Thermal correlation of the spin-½ XY antiferromagnet on the square lattice at T = 10

The infinite square lattice has a site at each integer (x,y). Bonds join sites that differ by (1,0) or (0,1). Each site has Pauli matrices X, Y, Z, and H is the sum of XᵢXⱼ + YᵢYⱼ over bonds. Bound ⟨X₁X₂⟩, where spin 1 is on the site at (0,0) and spin 2 is on the site at (1,0), in any equilibrium state at temperature T = 10 that has all of H's symmetries.

Bounds are rounded outwards (lower ones down, upper ones up), unless marked "about". Gaps come from the printed numbers.

In equilibrium no local operator a can lower the free energy, which gives the energy–entropy balance ⟨a†[H,a]⟩/T ≥ ⟨a†a⟩ ln(⟨a†a⟩/⟨aa†⟩). The right side is convex, and so at least its tangent (1 + t)⟨a†a⟩ − c⟨aa†⟩ whenever c ≥ eᵗ.

Number the nearby sites 3 = (−1,0), 4 = (0,1), 5 = (0,−1), 6 = (2,0), 7 = (1,1), 8 = (1,−1). Then [H, X₁] = −2iZ₁Y₂ − 2iZ₁Y₃ − 2iZ₁Y₄ − 2iZ₁Y₅ and [H, Z₁] = −2iY₁X₂ − 2iY₁X₃ + 2iX₁Y₂ + 2iX₁Y₃ − 2iY₁X₄ − 2iY₁X₅ + 2iX₁Y₄ + 2iX₁Y₅, and so on. Symmetry, with complex conjugation, reduces the averages needed below to m₁ = ⟨X₁X₂⟩, m₂ = ⟨Z₁Z₂⟩, m₃ = ⟨X₂X₃⟩ and m₄ = ⟨X₂X₄⟩. Each inequality is scaled to whole numbers.

For a lower bound:
a = X₁X₂ + Y₁Y₂ − Z₁Z₂ has ⟨a†a⟩ = 3 + 4m₁ − 2m₂, ⟨aa†⟩ = 3 + 4m₁ − 2m₂ and ⟨a†[H,a]⟩ = −48m₁ − 16m₃ − 32m₄, and with t = 0, c = 1 gives −3m₁ − m₃ − 2m₄ ≥ 0.
a = X₂ − X₁ − iY₁Z₂ + iZ₁Y₂ has ⟨a†a⟩ = 4 − 8m₁ − 4m₂, ⟨aa†⟩ = 4 + 4m₂ and ⟨a†[H,a]⟩ = 8 − 64m₁ − 8m₂ + 16m₃ + 32m₄, and with t = 1/2, c = 5/3 gives 11 + 42m₁ + 89m₂ + 12m₃ + 24m₄ ≥ 0.
a = Z₂ − iX₁Y₂ + iY₁X₂ − Z₁ has ⟨a†a⟩ = 4 − 8m₁ − 4m₂, ⟨aa†⟩ = 4 + 8m₁ − 4m₂ and ⟨a†[H,a]⟩ = 16 − 80m₁ − 16m₂ + 16m₃ + 32m₄, and with t = 1/2, c = 5/3 gives 17 + 130m₁ − 17m₂ + 12m₃ + 24m₄ ≥ 0.
Added with weights 72, 1, 5, these make 96 + 476m₁ + 4m₂ ≥ 0. As no m exceeds 1 in size, m₁ ≥ −25/119, about −0.210.

For an upper bound:
a = X₁X₂ + Y₁Y₂ + Z₁Z₂ has ⟨a†a⟩ = 3 − 4m₁ − 2m₂, ⟨aa†⟩ = 3 − 4m₁ − 2m₂ and ⟨a†[H,a]⟩ = −48m₁ + 16m₃ + 32m₄, and with t = 0, c = 1 gives −3m₁ + m₃ + 2m₄ ≥ 0.
a = X₂ − X₁ + iY₁Z₂ − iZ₁Y₂ has ⟨a†a⟩ = 4 + 4m₂, ⟨aa†⟩ = 4 − 8m₁ − 4m₂ and ⟨a†[H,a]⟩ = −8 − 48m₁ − 8m₂, and with t = −1/8, c = 23/26 gives −99 − 1544m₁ − 1019m₂ ≥ 0.
a = Z₂ + iX₁Y₂ − iY₁X₂ − Z₁ has ⟨a†a⟩ = 4 + 8m₁ − 4m₂, ⟨aa†⟩ = 4 − 8m₁ − 4m₂ and ⟨a†[H,a]⟩ = −16 − 80m₁ + 16m₂ − 16m₃ − 32m₄, and with t = −1/8, c = 23/26 gives −203 − 2870m₁ + 203m₂ − 208m₃ − 416m₄ ≥ 0.
Added with weights 962, 1, 5, these make −1114 − 18780m₁ − 4m₂ − 78m₃ − 156m₄ ≥ 0. As no m exceeds 1 in size, m₁ ≤ −73/1565, about −0.047.

Imposing this for every a on k connected sites, at 12 equally spaced t up to ±0.6875, with stationarity and positive density matrices on k + 1 sites, is a semidefinite program. Gaps are relative to the size of a 14-site cluster's uncertified −0.10.
k | shapes of k sites | unknown averages | m₁ ≥ | m₁ ≤ | gap | time
1 | 1 | 2 | −1.000 | 0.002 | 1002% | 0.1 s
2 | 1 | 6 | −0.185 | −0.059 | 126% | 0.1 s
3 | 2 | 53 | −0.150 | −0.071 | 79% | 1 s

At k = 3, the range is [−0.641, 0.641] without the balance inequalities, [−0.515, −0.071] with only the negative t, [−0.151, −0.062] with only the positive t, and [−0.154, −0.070] with four t up to ±0.5625. Leaving out stationarity changes neither end by as much as 0.001. At other temperatures, with the t spaced to suit, it is [−0.028, −0.023] at T = 40, [−0.060, −0.042] at T = 20, [−0.410, −0.102] at T = 5 and [−0.639, −0.129] at T = 5/2.